Density-matrix bounds for HOSi⁺ as Si–O–H bends, (6e, 5o)

The model geometry is linear, with these bond lengths in Å: Si–O 1.56; O–H 0.97. From there the angle Si–O–H is set to θ = 90°, 105°, 120°, 135°, 150°, 165° and 180°. At each point H is the Coulomb Hamiltonian of 6 electrons in the 5 natural orbitals of a ¹A′ CASSCF/def2-SVP solution, with 8 inner orbitals (7 a′, 1 a″) kept full. This finite model is defined by its integrals in double precision, and its lower bounds say nothing about the continuum.

Orbitals at 165° (Cs labels; main atomic weights; outer means beyond the valence shells):
1 (a′): on Si; Si 3s 82%, O 2p 10%
2 (a′): on O; O 2p 87%, Si 3p 11%
3 (a″): O 2pπ
4 (a″), 5 (a′): partly outer O p

E(θ) is H's lowest singlet eigenvalue, in millihartree (mEh) from −363.970 hartree. The correlation energy will mean its depth below the restricted Hartree–Fock solution of H that is reached from Φ, the closed-shell determinant of these orbitals with most weight in that state. How do the lower bounds hold up along this path, and do MP2 or coupled cluster fall below them?

Energy bounds are rounded outwards (lower ones down, upper ones up), and MP2, CCSD and CCSD(T) energies towards E. The bounds' gaps, and the percentages that follow, come from the printed numbers.

⟨H⟩ is linear in the one- and two-electron density matrices (the moments), so its minimum under conditions that every state obeys is a lower bound, here certified in interval arithmetic. The minimizing moments are called the optimum. With annihilators a, occupations n = a†a and their total N, ⟨B†B⟩ ≥ 0 for any linear combination B of monomials aa (D), a†a† (Q) or a†a (G). For aaa (T1) or a†aa (T2), the three-electron terms cancel in ⟨B†B + BB†⟩ ≥ 0. The moments are spin-invariant, and obey the sum rules ⟨X(N − 6)⟩ = ⟨XS_z⟩ = 0 for X = 1 or a†a.

Full CI gives the trial state Ψ (¹A′), which is numerically exact, so the gaps below are the lower bounds' own slack.
θ | natural occupations | weight of Φ | correlation energy | E ≤
90° | 2.00 1.98 1.97 0.03 0.02 | 0.98 | 53.0 | −13.265
105° | 2.00 1.98 1.97 0.03 0.02 | 0.98 | 53.0 | −29.964
120° | 2.00 1.98 1.97 0.03 0.02 | 0.98 | 53.1 | −40.237
135° | 2.00 1.98 1.97 0.03 0.02 | 0.98 | 53.3 | −46.909
150° | 2.00 1.98 1.97 0.03 0.02 | 0.98 | 53.5 | −51.116
165° | 2.00 1.97 1.97 0.03 0.03 | 0.97 | 53.6 | −53.390
180° | 2.00 1.97 1.97 0.03 0.03 | 0.97 | 53.6 | −54.064

Lower bounds, with each gap as a share of the correlation energy:
θ | DQ | DQG | DQG+T1 | DQG+T1+T2
90° | −134.9 (230%) | −14.369 (2.1%) | −13.854 (1.1%) | −13.341 (0.14%)
105° | −152.5 (231%) | −31.058 (2.1%) | −30.573 (1.1%) | −30.051 (0.16%)
120° | −164.1 (233%) | −41.316 (2.0%) | −40.867 (1.2%) | −40.343 (0.20%)
135° | −172.4 (235%) | −47.976 (2.0%) | −47.563 (1.2%) | −47.037 (0.24%)
150° | −178.1 (237%) | −52.174 (2.0%) | −51.792 (1.3%) | −51.266 (0.28%)
165° | −181.9 (240%) | −54.419 (1.9%) | −54.088 (1.3%) | −53.558 (0.31%)
180° | −184.0 (242%) | −55.036 (1.8%) | −54.772 (1.3%) | −54.249 (0.35%)
mean seconds | 0.05 | 0.1 | 0.2 | 0.4

Next is the DQG optimum, uncertified. An eigenvalue is the least value of a condition's mean square over B with coefficients of norm 1 (– if above −10⁻⁵).
θ | DQG gap | largest difference from Ψ's occupations | T1 eigenvalue | T2 eigenvalue | gap closed by T1
90° | 1.104 | 0.0013 | −0.00051 | −0.00090 | 47%
105° | 1.094 | 0.0014 | −0.00054 | −0.00091 | 44%
120° | 1.079 | 0.0014 | −0.00054 | −0.00089 | 42%
135° | 1.067 | 0.0014 | −0.00058 | −0.00091 | 39%
150° | 1.058 | 0.0014 | −0.00067 | −0.0010 | 36%
165° | 1.029 | 0.0014 | −0.00072 | −0.0011 | 32%
180° | 0.972 | 0.0013 | −0.00061 | −0.00098 | 27%

At 90°, where the DQG gap is largest in mEh, Ψ has the leading weights |22200⟩ 0.977, |21111⟩ 0.0097, |22020⟩ 0.0081 (digits are occupations of that point's natural orbitals, in order). The DQG optimum violates T2, for example on orbitals 2 [σ(Si–O)], 3 [O 2pπ] and 5 [σ*(Si–O)]. For B = a†₃↓a₅↑a₂↑ (braces are anticommutators), {B†, B} = n₂↑(1−n₃↓)n₅↑ + (1−n₂↑)n₃↓(1−n₅↑) = n₃↓ − n₂↑n₃↓ + n₂↑n₅↑ − n₃↓n₅↑ has the mean 0.0002 in Ψ, but −0.0002 in that optimum. Alone, this inequality gives E ≥ −14.350, closing 1.7% of the gap.

That optimum also violates T1, for example on orbitals 1 [σ(Si–O)], 3 [O 2pπ] and 4 [partly outer O p]. Take B₁ = a₄↑a₁↓a₁↑ and B₂ = a₄↑a₃↓a₃↑.
rounded mean of | Ψ | DQG
{B₁†, B₁} = n₁↑n₁↓n₄↑ + (1−n₁↑)(1−n₁↓)(1−n₄↑) = 1 − n₁↑ − n₁↓ − n₄↑ + n₁↑n₁↓ + n₁↑n₄↑ + n₁↓n₄↑ | 0.01330 | 0.01380
{B₂†, B₂} = n₃↑n₃↓n₄↑ + (1−n₃↑)(1−n₃↓)(1−n₄↑) | 0.00041 | 0.00003
{B₁†, B₂} = [n₄↑ + (1−n₄↑)]a†₁↑a†₁↓a₃↓a₃↑ = a†₁↑a†₁↓a₃↓a₃↑ | 0.00126 | 0.00170
In the last column the cross term's size exceeds the Cauchy–Schwarz limit √(0.01380×0.00003) = 0.00064. For B = B₁ − 6B₂, ⟨B†B + BB†⟩ = 0.01380 + 36×0.00003 − 12×0.00170 = −0.00552, against 0.01294 in Ψ. Alone, this 2×2 block gives E ≥ −14.355, closing 1.3% of the gap.

At 165°, Ψ has the leading weights |22200⟩ 0.974, |21111⟩ 0.011, |22020⟩ 0.0068. The DQG optimum violates T1, for example on orbitals 2 [on O], 3 [O 2pπ] and 4, 5 [partly outer O p]. Take B₁ = a₅↑a₃↓a₃↑ and B₂ = a₄↓a₃↑a₂↑.
rounded mean of | Ψ | DQG
{B₁†, B₁} = n₃↑n₃↓n₅↑ + (1−n₃↑)(1−n₃↓)(1−n₅↑) = 1 − n₃↑ − n₃↓ − n₅↑ + n₃↑n₃↓ + n₃↑n₅↑ + n₃↓n₅↑ | 0.01357 | 0.01413
{B₂†, B₂} = n₂↑n₃↑n₄↓ + (1−n₂↑)(1−n₃↑)(1−n₄↓) | 0.00430 | 0.00394
{B₁†, B₂} = −[n₃↑ + (1−n₃↑)]a†₃↓a†₅↑a₄↓a₂↑ = −a†₃↓a†₅↑a₄↓a₂↑ | −0.00737 | −0.00766
In the last column the cross term's size exceeds the Cauchy–Schwarz limit √(0.01413×0.00394) = 0.00746. For B = B₁ + 2B₂, ⟨B†B + BB†⟩ = 0.01413 + 4×0.00394 − 4×0.00766 = −0.00075, against 0.00129 in Ψ. Alone, this 2×2 block gives E ≥ −54.399, closing 1.9% of the gap.

That optimum also violates T2, for example on orbitals 2 [on O], 3 [O 2pπ] and 4, 5 [partly outer O p]. Take B₁ = a†₃↓a₃↑a₂↑ and B₂ = a†₅↓a₄↑a₃↑.
rounded mean of | Ψ | DQG
{B₁†, B₁} = n₂↑n₃↑(1−n₃↓) + (1−n₂↑)(1−n₃↑)n₃↓ = n₃↓ + n₂↑n₃↑ − n₂↑n₃↓ − n₃↑n₃↓ | 0.00409 | 0.00393
{B₂†, B₂} = n₃↑n₄↑(1−n₅↓) + (1−n₃↑)(1−n₄↑)n₅↓ | 0.00042 | −0.00007
{B₁†, B₂} = −[n₃↑ + (1−n₃↑)]a†₂↑a†₅↓a₄↑a₃↓ = −a†₂↑a†₅↓a₄↑a₃↓ | 0.00089 | 0.00090
The last column's −0.00007 for B₂ is already impossible, and the cross term makes it worse. For B = B₁ − 3B₂, ⟨B†B + BB†⟩ = 0.00393 − 9×0.00007 − 6×0.00090 = −0.00210, against 0.00253 in Ψ. Alone, this 2×2 block gives E ≥ −54.408, closing 1.1% of the gap.

At 180°, Ψ has the leading weights |22200⟩ 0.974, |21111⟩ 0.012, |20220⟩ 0.0067. The DQG optimum violates T1, for example on orbitals 2, 3 [O 2pπ] and 4, 5 [partly outer O p]. Take B₁ = a₄↑a₃↓a₃↑ and B₂ = a₅↓a₃↑a₂↑.
rounded mean of | Ψ | DQG
{B₁†, B₁} = n₃↑n₃↓n₄↑ + (1−n₃↑)(1−n₃↓)(1−n₄↑) = 1 − n₃↑ − n₃↓ − n₄↑ + n₃↑n₃↓ + n₃↑n₄↑ + n₃↓n₄↑ | 0.01358 | 0.01408
{B₂†, B₂} = n₂↑n₃↑n₅↓ + (1−n₂↑)(1−n₃↑)(1−n₅↓) | 0.00455 | 0.00413
{B₁†, B₂} = −[n₃↑ + (1−n₃↑)]a†₃↓a†₄↑a₅↓a₂↑ = −a†₃↓a†₄↑a₅↓a₂↑ | 0.00760 | 0.00784
In the last column the cross term's size exceeds the Cauchy–Schwarz limit √(0.01408×0.00413) = 0.00763. For B = B₁ − 2B₂, ⟨B†B + BB†⟩ = 0.01408 + 4×0.00413 − 4×0.00784 = −0.00076, against 0.00138 in Ψ. Alone, this 2×2 block, the better of two tried, gives E ≥ −55.004, closing 3.3% of the gap.

MP2, CCSD (iterated from the CISD amplitudes) and CCSD(T) are floating-point values for the same H, on the restricted Hartree–Fock solution that Φ relaxes to.
θ | HOMO–LUMO gap (hartree) | MP2 | CCSD | CCSD(T)
90° | 1.09 | −5.4 | −12.98 | −13.139
105° | 1.08 | −22.2 | −29.66 | −29.834
120° | 1.09 | −32.6 | −39.91 | −40.103
135° | 1.10 | −39.3 | −46.54 | −46.769
150° | 1.11 | −43.7 | −50.71 | −50.969
165° | 1.15 | −46.2 | −52.94 | −53.236
180° | 1.18 | −47.2 | −53.61 | −53.905
All the values shown lie above the upper bounds, and so above E.

One point's lower bound and another's upper bound enclose E(90°) − E(180°), which the trial energies put at 40.799.
conditions | at least | at most | width over that
DQG | −14.369 − (−54.064) = 39.695 | −13.265 − (−55.036) = 41.771 | 5.1%
DQG+T1 | −13.854 − (−54.064) = 40.21 | −13.265 − (−54.772) = 41.507 | 3.2%
DQG+T1+T2 | −13.341 − (−54.064) = 40.723 | −13.265 − (−54.249) = 40.984 | 0.64%
DQG+T1+T2 proves that 180° is the lowest of these points in this orbital space, whereas DQG+T1 cannot rule out 165°.